A moment hierarchy for spins 1/2 on a polyhedron of 8 triangles and 12 quadrilaterals

All 18 sites have spin s = 1/2. H = Σ J Sᵢ·Sⱼ over 36 bonds:
J = 1 on the path 1–2–…–18, 1–8, 1–17, 2–5, 2–7, 3–14, 3–17, 4–13, 5–11, 5–13, 6–11, 7–10, 8–16, 8–17, 9–16, 10–15, 11–13, 12–15, 14–18, 16–18
It has 262,144 states and 12 site symmetries. Enclose its ground-state energy E₀.

Bounds are rounded outwards (lower ones down, upper ones up). Gaps and percentages come from the printed bounds.

Luttinger–Tisza. As a matrix, J + diag(μ) ⪰ 0 for μ = 2.44 on {1,4,6,9,12,18}, 3.67 on {2,3,7,10,14,15} and 2.3 on {5,8,11,13,16,17}. Then H + ½Σ μSᵢ² is a sum of squares, and E₀ ≥ −½Σ μ s(s+1) = −½(6×2.44×0.75 + 6×3.67×0.75 + 6×2.3×0.75) ≥ −18.923. With s² instead, unentangled states have ⟨H⟩ ≥ −6.308.

Or split H into solvable pieces and their symmetry images, and add up the minima. S(A) sums the spins on the sites A:
  0.5 S₂·S(1,3,5) ≥ −0.5×(1/2)×(3/2 + 1) = −0.625 [12 images]
  0.5 S(1,8,17)² ≥ 0.5×(1/2)×(3/2) = 0.375; likewise S(4,5,13)², S(5,6,11)², S(8,9,16)², S(11,12,13)² and S(16,17,18)²
Pairs in several pieces get their full J: 2×0.5 = 1 on 1–2, 2–3, 2–5 (and pairs equivalent by symmetry). Subtract the squares' s(s+1) terms, 9×0.75 = 6.75. So E₀ ≥ −12×0.625 + 6×0.375 − 6.75 = −12. Luttinger–Tisza's optimum would make 0.5 S₂·S(1,3,5) ≈ −1.05, below its minimum.

Singlets on 1–8, 2–7, 3–17, 4–13, 5–6, 9–16, 10–15, 11–12, 14–18 give E₀ ≤ −9×0.75 = −6.75.

Matrix-product states of spin 0 keeping 10, 30, 100 and 126 multiplets (2 s) certify E₀ ≤ −9.842, −10.061, −10.076 and −10.076. From below, minimize ⟨H⟩ over moments that obey ⟨O†O⟩ ≥ 0 for O in a growing span of operators, and two commutator conditions that any ground state meets. Quadratics are Sᵢ·Sⱼ, Sᵢ×Sⱼ and the symmetric traceless tensors SᵢᵃSⱼᵇ. Gaps are relative to the best trial energy, −10.076:
  the identity and the 18 spins, which is Luttinger–Tisza with the best μ (21 moments, <0.1 s): E₀ ≥ −18.881, gap 87%
  + quadratics on the 36 bonds (175 moments, 0.1 s): E₀ ≥ −10.955, gap 8.7%
  + quadratics on 96 pairs within distance 2 (726 moments, 0.7 s): E₀ ≥ −10.658, gap 5.8%
  + quadratics on all 153 pairs (867 moments, 2 s): E₀ ≥ −10.475, gap 4.0%
  + ⟨[H, Sᵢ·Sⱼ×Sₖ]⟩ = 0 (867 moments, 2 s): E₀ ≥ −10.438, gap 3.6%
  + ⟨[O†, [H, O]]⟩ ≥ 0 (867 moments, 7 s): E₀ ≥ −10.386, gap 3.1%
  + Sᵢ(Sⱼ·Sₖ) and Sᵢ·Sⱼ×Sₖ on connected sites (4311 moments, 37 s): E₀ ≥ −10.162, gap 0.85%
So −0.5646 ≤ E₀/18 ≤ −0.5597. Entanglement gains at least −6.308 + 10.076 = 3.768, and the enclosure's width, 0.086, is 2.3% of that.

The quadratics gain 8.406 in reaching −10.475. That bound falls to −10.689 (3% of the gain lost) without Sᵢ·Sⱼ, falls to −10.587 (1% of the gain lost) without Sᵢ×Sⱼ and falls to −10.494 (under 1% of the gain lost) without the tensors.

Uncertified mean ⟨Sᵢ·Sⱼ⟩ in the last relaxation (trial state in brackets), for 63 of the 153 pairs:
  distance 1: −0.382 (−0.368) on 6 pairs like 1–2, −0.340 (−0.353) on 12 pairs like 1–8, −0.282 (−0.287) on 6 pairs like 2–3, −0.406 (−0.408) on 6 pairs like 2–5, 0.056 (0.090) on 6 pairs like 5–11
  distance 2: 0.186 (0.189) on 12 pairs like 1–3, 0.190 (0.184) on 6 pairs like 1–5
  distance 3: −0.176 (−0.172) on 6 pairs like 1–4
  distance 4: −0.100 (−0.122) on 3 pairs like 1–12
The pieces' gap of 19% arises as the trial state's unrounded correlations give 0.5 S₂·S(1,3,5) ≈ −0.53 against −0.625 and 0.5 S(1,8,17)² ≈ 0.51 against 0.375.

With ⟨H⟩ at most the trial energy, quadratics and commutators certify that in any ground state ⟨Sᵢ·Sⱼ⟩, averaged over the 6 pairs like 5–11, is in [−0.227, 0.149], which leaves its sign open. Likewise S(S+1) ≤ 2.5, so the total spin is at most 1.